A dodecomino in the magnetic field B = 1.5

· ■ ■ ■ ■ ·
■ ■ ■ ■ ■ ■
■ · ■ · · ·

These unit squares have the origin at the picture's lower left corner. Bound the lowest eigenvalue λ₁ of the continuum (−i∇ − A)², with curl A = B and hard walls.

Bounds, including that on |A|, are rounded outwards (lower ones down, upper ones up). Percentages come from the printed bounds.

The flux is 1.5×12/2π = 2.86 quanta. Take A = B(−0.8y + 1.2, 0.2x − 0.5).

hull corner | A/B | squared
(5, 3) | (−1.2, 0.5) | 1.69
(1, 3) | (−1.2, −0.3) | 1.53
(0, 2) | (−0.4, −0.5) | 0.41
(0, 0) | (1.2, −0.5) | 1.69
(3, 0) | (1.2, 0.1) | 1.45
(6, 1) | (0.4, 0.7) | 0.65
(6, 2) | (−0.4, 0.7) | 0.65

So |A| ≤ 1.3B, and by the triangle inequality no √λₙ moves faster than 1.3 per unit of B. If the bound so carried for level n exceeds Ritz value n − 1, Lehmann–Goerisch restores tight lower bounds below n. Each step thus spends at least one level. At B = 0, where Lehmann–Goerisch starts the chain from Liu's bound on a higher level, 2.8419 ≤ λ₁ ≤ 2.8422. Each row carries one bound to the next field, checks it against the Ritz value below it, and encloses λ₁ there.

at the old B | new B | carried bound | Ritz | λ₁
λ₂₂ ≥ 31.12 | 0.06 | (√31.12 − 0.078)² ≥ 30.25 | λ₂₁ ≤ 30.01 | 2.842 to 2.843
λ₂₁ ≥ 29.70 | 0.1 | (√29.70 − 0.052)² ≥ 29.13 | λ₂₀ ≤ 28.82 | 2.843 to 2.844
λ₁₉ ≥ 28.25 | 0.19 | (√28.25 − 0.117)² ≥ 27.01 | λ₁₈ ≤ 26.73 | 2.845 to 2.847
λ₁₈ ≥ 26.48 | 0.34 | (√26.48 − 0.195)² ≥ 24.51 | λ₁₇ ≤ 24.24 | 2.854 to 2.856
λ₁₆ ≥ 23.74 | 0.4 | (√23.74 − 0.078)² ≥ 22.98 | λ₁₅ ≤ 22.76 | 2.859 to 2.860
λ₁₅ ≥ 22.57 | 0.43 | (√22.57 − 0.039)² ≥ 22.20 | λ₁₄ ≤ 21.97 | 2.862 to 2.863
λ₁₄ ≥ 21.84 | 0.58 | (√21.84 − 0.195)² ≥ 20.05 | λ₁₃ ≤ 19.96 | 2.879 to 2.880
λ₁₃ ≥ 19.93 | 0.72 | (√19.93 − 0.182)² ≥ 18.33 | λ₁₂ ≤ 18.27 | 2.899 to 2.900
λ₁₂ ≥ 18.20 | 0.87 | (√18.20 − 0.195)² ≥ 16.57 | λ₁₁ ≤ 16.46 | 2.925 to 2.926
λ₁₁ ≥ 16.36 | 0.9 | (√16.36 − 0.039)² ≥ 16.04 | λ₁₀ ≤ 15.91 | 2.931 to 2.932
λ₁₀ ≥ 15.84 | 1 | (√15.84 − 0.13)² ≥ 14.82 | λ₉ ≤ 14.73 | 2.952 to 2.953
λ₉ ≥ 14.63 | 1.11 | (√14.63 − 0.143)² ≥ 13.55 | λ₈ ≤ 13.48 | 2.977 to 2.979
λ₈ ≥ 13.37 | 1.26 | (√13.37 − 0.195)² ≥ 11.98 | λ₇ ≤ 11.90 | 3.016 to 3.017
λ₇ ≥ 11.83 | 1.33 | (√11.83 − 0.091)² ≥ 11.21 | λ₆ ≤ 11.12 | 3.036 to 3.037
λ₆ ≥ 11.00 | 1.47 | (√11.00 − 0.182)² ≥ 9.825 | λ₅ ≤ 9.634 | 3.078 to 3.080
λ₅ ≥ 9.575 | 1.49 | (√9.575 − 0.026)² ≥ 9.414 | λ₄ ≤ 9.206 | 3.085 to 3.086
λ₄ ≥ 9.137 | 1.5 | (√9.137 − 0.013)² ≥ 9.058 | λ₃ ≤ 6.917 | 3.08842 to 3.08879

After 17 steps with 2001 quintic functions (7.2 s), 3.08842 ≤ λ₁ ≤ 3.08879, a width of 0.15% of the magnetic shift, which is about 3.08879 − 2.8419 = 0.24689. Also 4.625 ≤ λ₂ ≤ 4.627 and 6.912 ≤ λ₃ ≤ 6.917. The Landau bound λ₁ ≥ B reaches 49% of λ₁, and the diamagnetic bound, which is the field-free 2.8419, reaches 92%. Uncertified, the field-free state has the position covariance C ≈ [0.548, 0.020; 0.020, 0.152], so its shift B² det C/tr C ≈ 0.266 in the best linear gauge is 1.08 times the true one.